Two-dimensional LiHe⁴⁺ at a bond length of 0.15 in a trap: a lower bound from the local energy, built term by term

An electron moves in the xz plane around two fixed nuclei on the z axis: A, of charge 3, at z = −0.075, and B, of charge 2, at z = 0.075. Its distances are a from A, b from B and r from the origin. A harmonic trap of frequency 8 is centred on the origin. E is the ground-state energy. In atomic units, without the constant Coulomb energy between A and B,
  H = −∇²/2 + V, with V = −3/a − 2/b + 32r².
A large variational calculation gives E ≈ −33.4208 (computed). The task is to prove a lower bound without a basis set.

Use the elliptic coordinates λ = 20(a + b)/3 and μ = 20(a − b)/3, and let p = λ² − μ², so that λ ≥ 1, −1 ≤ μ ≤ 1 and V = 9(−1 + λ² + μ²)/50 − 200λ/(3p) + 40μ/(3p). The lowest state is unique and has no nodes, so it is a function of λ and μ. With Δ = ∇²,
  |∇λ|² = 1600(λ² − 1)/(9p), |∇μ|² = 1600(1 − μ²)/(9p), ∇λ·∇μ = 0, Δλ = 1600λ/(9p), Δμ = −1600μ/(9p).

The local energy of φ = exp(−S) is
  W = Hφ/φ = V + ΔS/2 − |∇S|²/2.
For any state ψ of this form, integration by parts gives ⟨ψ|H − W|ψ⟩ = ∫|∇ψ − ψ∇φ/φ|²/2 ≥ 0, so E ≥ inf W (Barta's inequality). Here S must be finite inside the region. It may have cusps, but no kink across a line, which would add a delta function to W. W is concave in the coefficients of S, so optimizing them is a convex problem with one constraint for each configuration, and only a few constraints are active. Adding a multiple of f to S changes W at the rate Δf/2 − ∇S·∇f. It can raise the best bound by at most its coefficient times the sum of these rates, weighted by the active constraints' Lagrange multipliers. Limits are for ε → 0⁺. Where W diverges, the constraint is that its leading coefficient is not negative, and the rates are those of that coefficient. The rates use the printed coefficients. Multipliers and optimized values are only computed. The multipliers add up to 1, apart from those where W diverges, and negligible ones are left out. “Proved” means that W ≥ the bound, with its denominators cleared, was verified rigorously for all configurations by Bernstein subdivision. Proved bounds are rounded down, and the gaps and their percentages come from the bounds and E as printed.

Start with S = αλ + βμ, for which
  W = −800α²(λ² − 1)/(9p) − 800β²(1 − μ²)/(9p) + 9(−1 + λ² + μ²)/50 + 200(4α − 3)λ/(9p) + 40(3 − 20β)μ/(9p).
With β = 0.15 and α = 0.75, E ≥ −49.9 is proved, which leaves a gap of 16 to the computed E.
At the optimum, the active constraints are:
  (1) λ = 1.39, μ = 1 (on the axis, 0.029 from B): multiplier 0.51
  (2) λ = 1.38, μ = −1 (on the axis, 0.029 from A): multiplier 0.49
Constraint (1) lies on μ = 1, where
  W = −800α²/9 + 9λ²/50 + 40(3 − 20β)/(9(λ² − 1)) + 200(4α − 3)λ/(9(λ² − 1)).

Each new term comes from a scan of simple ones, with constants sized from the variational wave function. Every candidate in turn is added, with all the coefficients roughly optimized, and one is picked by how much of the gap it closes, with a penalty for a long Δf. The other candidates shown are sampled afterwards, favouring those that gain, but leaving out any that beat it or nearly tie. Pairs of the candidates shown are tried too, though some may be skipped. A pair is kept only if it looks clearly better than those tried that include the term picked and have no tiny coefficient. The search also tries dropping a term that it added earlier, or changing any constant in it. These tries are reported only when they are adopted.

Round 1. About 60 candidates are tried for a term γf, including these:
  f = ln(4 + μ), Δf = (1600(μ² − 1)/(4 + μ)² − 1600μ/(4 + μ))/(9p).
  f = λμ⁴, Δf = 1600λ(4μ² − 5μ⁴)/(3p).
  f = μ², Δf = 3200(1 − 2μ²)/(9p).
  f = ln(0.5 + λ + μ), Δf = 3200/(9(1 + 2λ + 2μ)²(λ + μ)).
  f = 1/λ, Δf = 1600(1/λ − 2/λ³)/(9p).
With all the coefficients optimized again:
  f | rates at (1), (2) | weighted sum | best γ | bound
  ln(4 + μ) | −19, 33 | 6.5 | 2.6 | −37.5
  λμ⁴ | −530, −540 | −530 | −0.028 | −41.0
  μ² | −190, −200 | −190 | −0.090 | −35.7
  ln(0.5 + λ + μ) | −44, −0.48 | −23 | no gain (meaning under about 1% of what is left to gain)
  1/λ | 67, 66 | 67 | 0.0037 | −49.5
Keep μ², so that S = αλ + βμ + γμ².
With γ = −0.09, β = 0.16 and α = 0.6, E ≥ −35.8 is proved, which leaves a gap of 2.4.
At the optimum, the active constraints are:
  (1) λ = 1.5, μ = −0.66 (0.063 from A): multiplier 0.81
  (2) λ = 1.5, μ = 1 (on the axis, 0.038 from B): W = −800α²/9 + 320α/3 − 640β/9 − 1280γ/9 − 41357/600, multiplier 0.19

Round 2. About 60 candidates are tried for a term δf, including these:
  f = λ/(5 + λ), Δf = (1600λ/(5 + λ) + 1600(2 − 3λ²)/(5 + λ)² + 3200(λ³ − λ)/(5 + λ)³)/(9p).
  f = ln(0.5 + λ), Δf = (1600λ/(0.5 + λ) − 1600(λ² − 1)/(0.5 + λ)²)/(9p).
  f = ln(λ), Δf = 1600/(9λ²p).
  f = ln(5 + λ), Δf = (1600λ/(5 + λ) − 1600(λ² − 1)/(5 + λ)²)/(9p).
  f = 1/(2 + λ + μ), Δf = (1600(μ − λ)/(2 + λ + μ)² + 3200(λ² − μ²)/(2 + λ + μ)³)/(9p).
  f = ln(20 + λ² − μ²), Δf = (6400(λ² − μ² − λ⁴ + μ⁴)/(20 + λ² − μ²)² − 6400(1 − λ² − μ²)/(20 + λ² − μ²))/(9p).
With all the coefficients optimized again:
  f | rates at (1), (2) | weighted sum | best δ | bound
  λ/(5 + λ) | −2.2, −3.2 | −2.4 | −0.54 | −34.40
  ln(0.5 + λ) | −15, −22 | −16 | −0.074 | −34.65
  ln(λ) | −27, −40 | −29 | −0.038 | −34.77
  ln(5 + λ) | −1.4, −2.1 | −1.5 | −0.88 | −34.34
  1/(2 + λ + μ) | 5.7, 5.5 | 5.7 | 0.15 | −35.05
  ln(20 + λ² − μ²) | 2.8, 13 | 4.7 | 0.25 | −34.58
Keep ln(5 + λ), so that S = αλ + βμ + γμ² + δ ln(5 + λ).
With δ = −0.9, γ = −0.086, β = 0.16 and α = 0.739, E ≥ −34.39 is proved, which leaves a gap of 0.97.
At the optimum, the active constraints are:
  (1) λ = 2.73, μ = −0.66 (0.16 from A): multiplier 0.56
  (2) λ = 1.17, μ = −0.66 (0.038 from A): multiplier 0.38
  (3) λ = 1.16, μ = 1 (on the axis, 0.012 from B): multiplier 0.06

Round 3. About 55 candidates are tried for a term ηf, including these:
  f = μ⁵, Δf = 8000(4μ³ − 5μ⁵)/(9p).
  f = λμ², Δf = 1600λ(2 − 3μ²)/(9p).
  f = 1/(4 + μ), Δf = (1600μ/(4 + μ)² + 3200(1 − μ²)/(4 + μ)³)/(9p).
  f = λ/(2 + λ), Δf = (1600λ/(2 + λ) + 1600(2 − 3λ²)/(2 + λ)² + 3200(λ³ − λ)/(2 + λ)³)/(9p).
With all the coefficients optimized again:
  f | rates at (1), (2), (3) | weighted sum | best η | bound
  μ⁵ | −37, −280, −1300 | −210 | −0.0031 | −33.86
  λμ² | −6.27, 105, −404 | 12 | no gain
  1/(4 + μ) | −0.015, −0.11, 10 | 0.55 | 1.5 | −33.58
  λ/(2 + λ) | −9.1, 9.5, 27 | 0.13 | no gain
Keep 1/(4 + μ), so that S = αλ + βμ + γμ² + δ ln(5 + λ) + η/(4 + μ).
With η = 1.5, δ = −0.93, γ = −0.1122, β = 0.2629 and α = 0.7348, E ≥ −33.588 is proved, which leaves a gap of 0.17.
At the optimum, the active constraints are:
  (1) λ = 1.17, μ = −0.33 (0.063 from A): multiplier 0.36
  (2) λ = 2.8, μ = 0.88 (0.14 from B): multiplier 0.3
  (3) λ = 2.8, μ = −1 (on the axis, 0.14 from A): multiplier 0.21
  (4) λ = 1.17, μ = 0.89 (0.021 from B): multiplier 0.07
  (5) λ = 1.18, μ = −1 (on the axis, 0.014 from A): multiplier 0.06
Constraint (3) lies on μ = −1, where
  W = 9λ²/50 + 800δλ/(9(5 + λ)(λ² − 1)) − 800δ/(9(5 + λ)²) + 40(180β − 360γ − 20η − 27)/(81(λ² − 1)) + 200(4α − 3)λ/(9(λ² − 1)) − 800(α + δ/(5 + λ))²/9.

Round 4. About 55 candidates are tried for a term ζf, including these:
  f = λμ².
  f = 1/(2 + μ), Δf = (1600μ/(2 + μ)² + 3200(1 − μ²)/(2 + μ)³)/(9p).
  f = 1/(1.3 + μ), Δf = (1600μ/(1.3 + μ)² + 3200(1 − μ²)/(1.3 + μ)³)/(9p).
  f = 1/λ², Δf = 3200(2/λ² − 3/λ⁴)/(9p).
  f = ln(λ).
  f = μ/λ, Δf = −3200μ/(9λ³p).
  f = μ⁶, Δf = 3200(5μ⁴ − 6μ⁶)/(3p).
With all the coefficients optimized again:
  f | rates at (1), (2), (3), (4), (5) | weighted sum | best ζ | bound
  λμ² | 160, −93, −150, −120, −370 | −32 | no gain
  1/(2 + μ) | 29, 1.6, −13, 19, −230 | −4.3 | −0.020 | −33.541
  1/(1.3 + μ) | 140, 2.9, −140, 35, −2500 | −130 | −0.00043 | −33.550
  1/λ² | 18, 15, 15, 40, 76 | 21 | 0.00049 | −33.576
  ln(λ) | 25.6, −36.2, −37.4, 55.8, 74.7 | −1.1 | no gain
  μ/λ | −2.5, 11, −13, −130, 200 | 2.6 | no gain
  μ⁶ | 22, 16, −78, 140, −1400 | −78 | −0.00050 | −33.568
Keep 1/(2 + μ), so that S = αλ + βμ + γμ² + δ ln(5 + λ) + η/(4 + μ) + ζ/(2 + μ).
With ζ = −0.02, η = 1.94, δ = −0.93, γ = −0.1163, β = 0.2843 and α = 0.7343, E ≥ −33.544 is proved, which leaves a gap of 0.12.

In all, S = 0.7343λ + 0.2843μ − 0.1163μ² − 0.93 ln(5 + λ) + 1.94/(4 + μ) − 0.02/(2 + μ)
gives E ≥ −33.544. The gap is 0.75% of the first one. Optimized, all the terms give −33.541, and leaving out one that was added earlier would give:
  without μ²: −35.12
  without ln(5 + λ): −34.92
  without 1/(4 + μ): −33.79